Combining N-representability conditions on a budget: 8 electrons in 8 orbitals of 1-azabutadiene with its H5–C1–C2–C3 dihedral at 110°

1-azabutadiene (C₃H₅N, SMILES C=CC=N, with its heavy atoms numbered from the left), turned about its C1–C2 bond so that the dihedral H5–C1–C2–C3 is 110° (from 180°). Bond lengths in Å: C1–C2 1.33; C3–N 1.26; C1–H6 1.08. We keep 8 electrons in 8 atom-centred combinations of RHF/6-31G* orbitals, and freeze the other 22. They are 1 = sp(C1→C2), 2 = sp(C2→C1), 3 = sp(C1→H6), 4 = s(H6), 5 = p(C3), 6 = p(N), 7 = p(C1), 8 = p(C2).

H = Σ h_pq E_pq + ½ Σ (pq|rs)(E_pq E_rs − δ_qr E_ps), where E_pq = a_p†a_q + b_p†b_q, and a and b annihilate up and down electrons. Our bounds are for this finite model, defined by these rounded integrals, with h_pq = h_qp, (pq|rs) = (qp|rs) = (rs|pq) and all others zero. Repulsion integrals under 6 were replaced by their mean field. All energies are in millihartree.
h11 = −3313, h22 = −3114, h33 = −3182, h44 = −2401, h55 = −2139, h66 = −1830, h77 = −2971, h88 = −2754, h12 = −661, h13 = −121, h14 = −83, h15 = −8, h16 = 2, h17 = −2, h18 = 3, h23 = −24, h24 = −70, h25 = −1, h26 = 1, h27 = 2, h28 = 2, h34 = −397, h35 = −11, h36 = 3, h37 = 47, h38 = 62, h45 = 3, h46 = 2, h47 = 68, h48 = −28, h56 = −154, h57 = 6, h58 = −119, h67 = −1, h68 = 16, h78 = −78
(11|11) = 840, (11|22) = 562, (11|33) = 648, (11|44) = 372, (11|55) = 230, (11|66) = 157, (11|77) = 619, (11|88) = 415, (22|22) = 857, (22|33) = 404, (22|44) = 270, (22|55) = 298, (22|66) = 196, (22|77) = 412, (22|88) = 636, (33|33) = 814, (33|44) = 501, (33|55) = 202, (33|66) = 142, (33|77) = 605, (33|88) = 321, (44|44) = 816, (44|55) = 170, (44|66) = 125, (44|77) = 379, (44|88) = 235, (55|55) = 630, (55|66) = 362, (55|77) = 206, (55|88) = 316, (66|66) = 713, (66|77) = 144, (66|88) = 208, (77|77) = 605, (77|88) = 336, (88|88) = 627
(12|12) = 17, (13|13) = 59, (14|14) = 8, (17|17) = 76, (23|23) = 10, (28|28) = 78, (34|34) = 14, (37|37) = 65, (56|56) = 7, (78|78) = 6
(11|12) = 28, (11|13) = 8, (11|14) = 30, (11|34) = −25, (11|37) = −18, (11|47) = 8, (11|78) = −9, (22|12) = 25, (22|13) = 8, (22|14) = 20, (22|23) = −40, (22|24) = −9, (22|34) = −11, (22|37) = −9, (22|56) = −6, (22|58) = −13, (22|78) = −9, (33|12) = −6, (33|13) = 22, (33|14) = 7, (33|23) = 32, (33|37) = −9, (33|38) = 12, (33|67) = 6, (33|78) = −19, (44|13) = 18, (44|14) = −27, (44|17) = −12, (44|23) = 19, (44|28) = −11, (44|34) = 23, (44|37) = −19, (44|38) = 8, (44|47) = −13, (44|78) = −6, (55|13) = 9, (55|17) = 10, (55|23) = −7, (55|28) = 11, (55|56) = −10, (55|58) = −7, (66|56) = −13, (66|67) = 6, (77|13) = 7, (77|14) = 15, (77|23) = 13, (77|34) = −10, (77|37) = −13, (77|78) = −13, (88|13) = 9, (88|14) = 14, (88|23) = −28, (88|24) = −6, (88|34) = −6, (88|37) = −9, (88|56) = −6, (88|58) = −6, (88|78) = −14
(12|78) = 6, (13|14) = −8, (13|28) = −11, (13|34) = 6, (17|18) = 6, (17|27) = 6, (17|28) = 21, (17|37) = 34, (25|28) = −6, (27|28) = 6, (28|37) = 6, (28|38) = −6, (37|38) = −6

What is the best lower bound on the energy E of the lowest singlet that we can find, if the conditions that we add to P, Q and G may cost 5000 in all? The variational 2-RDM (two-electron reduced density matrix) lower bound, or bootstrap, is a semidefinite program. Its unknowns are the one- and two-body moments (expectation values), and it minimizes ⟨H⟩ under conditions that the true state meets. The moments that it finds, the minimizer, need not be those of any state. They can be taken real, and averaged over spin rotations. We start with the sum rules ⟨N⟩ = 8, ⟨E_pq N⟩ = 8⟨E_pq⟩ and ⟨S²⟩ = 0, and with ⟨O†O⟩ ≥ 0 for every O that removes two electrons (the P condition), adds two (Q) or moves one (G).

For orbital 1, say, α1 = a1†a1, β1 = b1†b1, α1′ = 1 − α1, and S1 is its spin. A configuration lists the number of electrons in each orbital. The upper bound comes from a trial state, here the lowest singlet eigenvector, at −14694.799. Its main configurations, with their weights rounded down, are 11111111 14.5%, 11201111 6.4%, 20111111 5.7%, 02111111 5.6%, 11110211 4.4%, 11021111 3.8%. Numbers are computed in floating point unless they are called proved. Proved bounds are rounded outwards. Unproved energies and gains can be off by 1 in their last digit, as we round them so that they add up. Working uses the printed numbers, an expectation value given without working uses the unrounded moments, and a 0 may be a small number rounded.

P, Q and G give −14705.264, which leaves a gap of 10.465. We show a few of the moments, rounded, in units of 10⁻⁴. We mostly pick ones that differ a lot from the trial state's, or that a test below depends on.
moment | meaning | trial state | minimizer
S1·S2 | spin correlation of sp(C1→C2) and sp(C2→C1) | −4102 | −4170
S1·S8 | spin correlation of sp(C1→C2) and p(C2) | −246 | −334
S2·S7 | spin correlation of sp(C2→C1) and p(C1) | −258 | −334
S5·S8 | spin correlation of p(C3) and p(C2) | −855 | −1181
S6·S7 | spin correlation of p(N) and p(C1) | −1116 | −1400
E85 | an electron from p(C3) to p(C2) | 3406 | 3621
E85E78 | electrons from p(C3) to p(C2) and from p(C2) to p(C1) | 2446 | 2651
Against the trial state, the minimizer changes the terms of H that move no electrons by −15.84. Among the others, it saves most on moving an electron from p(C3) to p(C2) (−5.96).

Erdahl's T1 condition is ⟨O†O + OO†⟩ ≥ 0 for any sum O of products of three annihilators. The three-body terms cancel. T2 is like T1, but for products of a creator followed by two annihilators. The negative eigenvalues of the whole T1 matrix, over spin orbitals, add up to −3232 in those units, with most weight on products of the orbitals 347 (4%), 568 (4%), 567 (4%) and 348 (3%). Those of T2 add up to −15431, led by 5†56 (1%), 6†56 (1%), 7†56 (1%) and 7†34 (1%).

To find the numbered tests, we scan thousands of simple inequalities at the minimizer, and pick a few that it breaks, favouring short ones with a large estimated gain.

(1) This tests the amplitude for moving a pair from sp(C2→C1) to p(C2) with the T2 operators u = b8†a1a2 and v = b2†a1a8, writing (u,v) for ⟨u†v + vu†⟩.
(u,u) = ⟨α1α2β8′ + α1′α2′β8⟩ = ⟨β8 + α1α2 − α1β8 − α2β8⟩ = 4970 + 6 − 2730 − 2252 = −6, which is already impossible
(v,v) = ⟨α1β2′α8 + α1′β2α8′⟩ = ⟨β2 − α1β2 + α1α8 − β2α8⟩ = 5003 − 2786 + 2507 − 2252 = 2472
(u,v) = ⟨−a8†b8†b2a2⟩ = 97
For O = 20u − v, (O,O) = 400(−6) + 2472 − 40(97) = −3808, which is impossible. The trial state gives 3491.

(2) X = α1 + α2 + α7 − 1 takes integer values, so X(X − 1) ≥ 0.
⟨½X(X − 1)⟩ = ⟨1 − α1 − α2 − α7 + α1α2 + α1α7 + α2α7⟩ = 10000 − 4993 − 5003 − 4842 + 6 + 2384 + 2442 = −6, which is impossible. The trial state gives 5.1.

(3) This tests the amplitude for moving an electron from p(C3) to p(C1) with the T2 operators u = b7†a5a6, v = b7†a1a2 and w = b8†a6a8.
(u,u) = ⟨α5α6β7′ + α5′α6′β7⟩ = ⟨β7 + α5α6 − α5β7 − α6β7⟩ = 4842 + 434 − 2014 − 3113 = 149
(v,v) = ⟨α1α2β7′ + α1′α2′β7⟩ = ⟨β7 + α1α2 − α1β7 − α2β7⟩ = 4842 + 6 − 2187 − 2664 = −3, which is already impossible
(w,w) = ⟨α6α8β8′ + α6′α8′β8⟩ = ⟨β8 + α6α8 − α6β8 − α8β8⟩ = 4970 + 3014 − 2573 − 1535 = 3876
(u,v) = ⟨a5†a6†a2a1⟩ = 9
(u,w) = ⟨a8†b7†b8a5⟩ = 777
(v,w) = 0
For O = 5u − 4v − w, (O,O) = 25(149) + 16(−3) + 3876 − 40(9) − 10(777) + 8(0) = −577, which is impossible. The trial state gives 584.

(4) X = α5 + α6 + α8 − 1 takes integer values, so X(X − 1) ≥ 0.
⟨½X(X − 1)⟩ = ⟨1 − α5 − α6 − α8 + α5α6 + α5α8 + α6α8⟩ = 10000 − 4575 − 5618 − 4970 + 434 + 1707 + 3014 = −8, which is impossible. The trial state gives 3.3.

T2′ extends T2 by letting each of its two squares add its own single annihilators, on any of the same orbitals, to O. Braces limit O to some orbitals. Three sets in braces give the orbitals for each of O's three factors. Doublet or quartet limits O to that spin. We can ask that a few orbitals have a positive reduced density matrix, with only the electron numbers and spins that the other orbitals can complete. Its higher moments are new unknowns, shared with any other condition on those orbitals.
A condition's cost is its number of Lagrange multipliers: one for an equation or inequality, and r(r + 1)/2 for each spin block with r rows, which makes 6304 for P, Q and G. Its least eigenvalue is that of its matrix at the current minimizer, in the moments' units, with a row for each distinct product of operators. Its gain is the rise in the bound when we add it and solve again. A density matrix has a row for each allowed state. Higher moments are chosen to make the least eigenvalue as large as possible, even where kept conditions share them.
These are the candidates, each tried on its own. Some come from the tests. The others are of types drawn at random, with any orbitals picked from many choices for a large estimated gain, at this minimizer or at the one with another candidate added.
condition | cost | least eigenvalue | gain
(a) density matrix of {1,2,7} | 105 | −0.84 | 0.527
(b) (1) for every choice of orbitals | 336 | – | 0.135
(c) T2′ on {5,6,8} | 606 | −44 | 0.806
(d) doublet T1 on {2,4,8}{3,4,8}{1,2,3,7} | 1081 | −38 | 1.682
(e) quartet T1 | 1596 | −31 | 2.071
(f) doublet T2 on {5,6,7,8}†{5,6,7}{6,7,8} | 1596 | −54 | 0.687
(g) T2 on {5,6,7,8} | 2380 | −60 | 1.181
(h) T2′ on {3,4,7,8}†{3,4,7}{3,4,7,8} | 2646 | −44 | 1.140

Do the gains add? We try some pairs.
conditions | cost | sum of their gains | gain together
(a) and (b) | 441 | 0.662 | 0.594
(a) and (c) | 711 | 1.333 | 1.251
(a) and (d) | 1186 | 2.209 | 2.073
(a) and (f) | 1701 | 1.214 | 1.260
(a) and (g) | 2485 | 1.708 | 1.603
(b) and (d) | 1417 | 1.817 | 1.842
(b) and (g) | 2716 | 1.316 | 1.294
(b) and (h) | 2982 | 1.275 | 1.202
(c) and (e) | 2202 | 2.877 | 2.766
(c) and (g) | 2986 | 1.987 | 1.181
(e) and (f) | 3192 | 2.758 | 3.186
(e) and (h) | 4242 | 3.211 | 2.904
Of these pairs, (c) and (g) overlap most, by 0.806. (e) and (f) help each other most, by 0.428.

These are all the combinations that fit the budget and leave no room for another candidate.
conditions | cost | sum of their gains | gain together
(a), (b), (c), (d) and (e) | 3724 | 5.221 | 4.397
(a), (b), (c), (d) and (f) | 3724 | 3.837 | 3.148
(a), (b), (c), (d) and (g) | 4508 | 4.331 | 3.442
(a), (b), (c), (d) and (h) | 4774 | 4.290 | 3.251
(a), (b), (c), (e) and (f) | 4239 | 4.226 | 3.420
(a), (b), (d), (e) and (f) | 4714 | 5.102 | 4.820
(a), (b), (e) and (g) | 4417 | 3.914 | 3.520
(a), (b), (e) and (h) | 4683 | 3.873 | 3.033
(a), (b), (f) and (g) | 4417 | 2.530 | 1.666
(a), (b), (f) and (h) | 4683 | 2.489 | 2.258
(a), (c), (d), (e) and (f) | 4984 | 5.773 | 4.829
(a), (c), (e) and (g) | 4687 | 4.585 | 3.520
(a), (c), (e) and (h) | 4953 | 4.544 | 3.718
(a), (c), (f) and (g) | 4687 | 3.201 | 1.603
(a), (c), (f) and (h) | 4953 | 3.160 | 2.331
(b), (c), (e) and (g) | 4918 | 4.193 | 3.296
(b), (c), (f) and (g) | 4918 | 2.809 | 1.296
We keep (a), (c), (d), (e) and (f). Adding up the separate gains would have made the same choice.

The gap is now 5.636. What is still wrong with the minimizer?
moment | meaning | trial state | minimizer
S5·S8 | spin correlation of p(C3) and p(C2) | −855 | −992
S6·S7 | spin correlation of p(N) and p(C1) | −1116 | −1261
S6·S8 | spin correlation of p(N) and p(C2) | 494 | 575
E31 | an electron from sp(C1→C2) to sp(C1→H6) | −282 | −286
E85 | an electron from p(C3) to p(C2) | 3406 | 3540
Against the trial state, the minimizer changes the terms of H that move no electrons by −7.42. Among the others, it saves most on moving an electron from p(C3) to p(C2) (−3.72).

The negative eigenvalues of T1 add up to −1301, led by 348 (3%), 277 (3%), 188 (3%) and 346 (3%). Those of T2 add up to −7260, led by 7†78 (1%), 8†78 (1%), 8†27 (1%) and 7†18 (1%).

Leaving out each addition in turn would lose 0.216, 0.009, 1.409, 1.766 and 0.432. For comparison, P, Q and G would leave 2.204 with all of T1 at a cost of 15792, or 0.181 with all of T2′ at a cost of 164856.

For the conditions that we kept, the Lagrange multipliers write H as a constant plus terms with nonnegative expectation values (a sum-of-squares certificate, too long to print). Rounding them and the trial state, checking in exact arithmetic and rounding the result outwards proves −14700.436 ≤ E ≤ −14694.799.
Evaluating the certificate in the trial state shows where the remaining gap is, rounded so as to add up: 0.353 in P, 0.328 in Q, 2.759 in G, 0.237 in the density matrix of {1,2,7}, 0.045 in T2′ on {5,6,8}, 0.848 in doublet T1 on {2,4,8}{3,4,8}{1,2,3,7}, 0.647 in quartet T1 and 0.419 in doublet T2 on {5,6,7,8}†{5,6,7}{6,7,8}.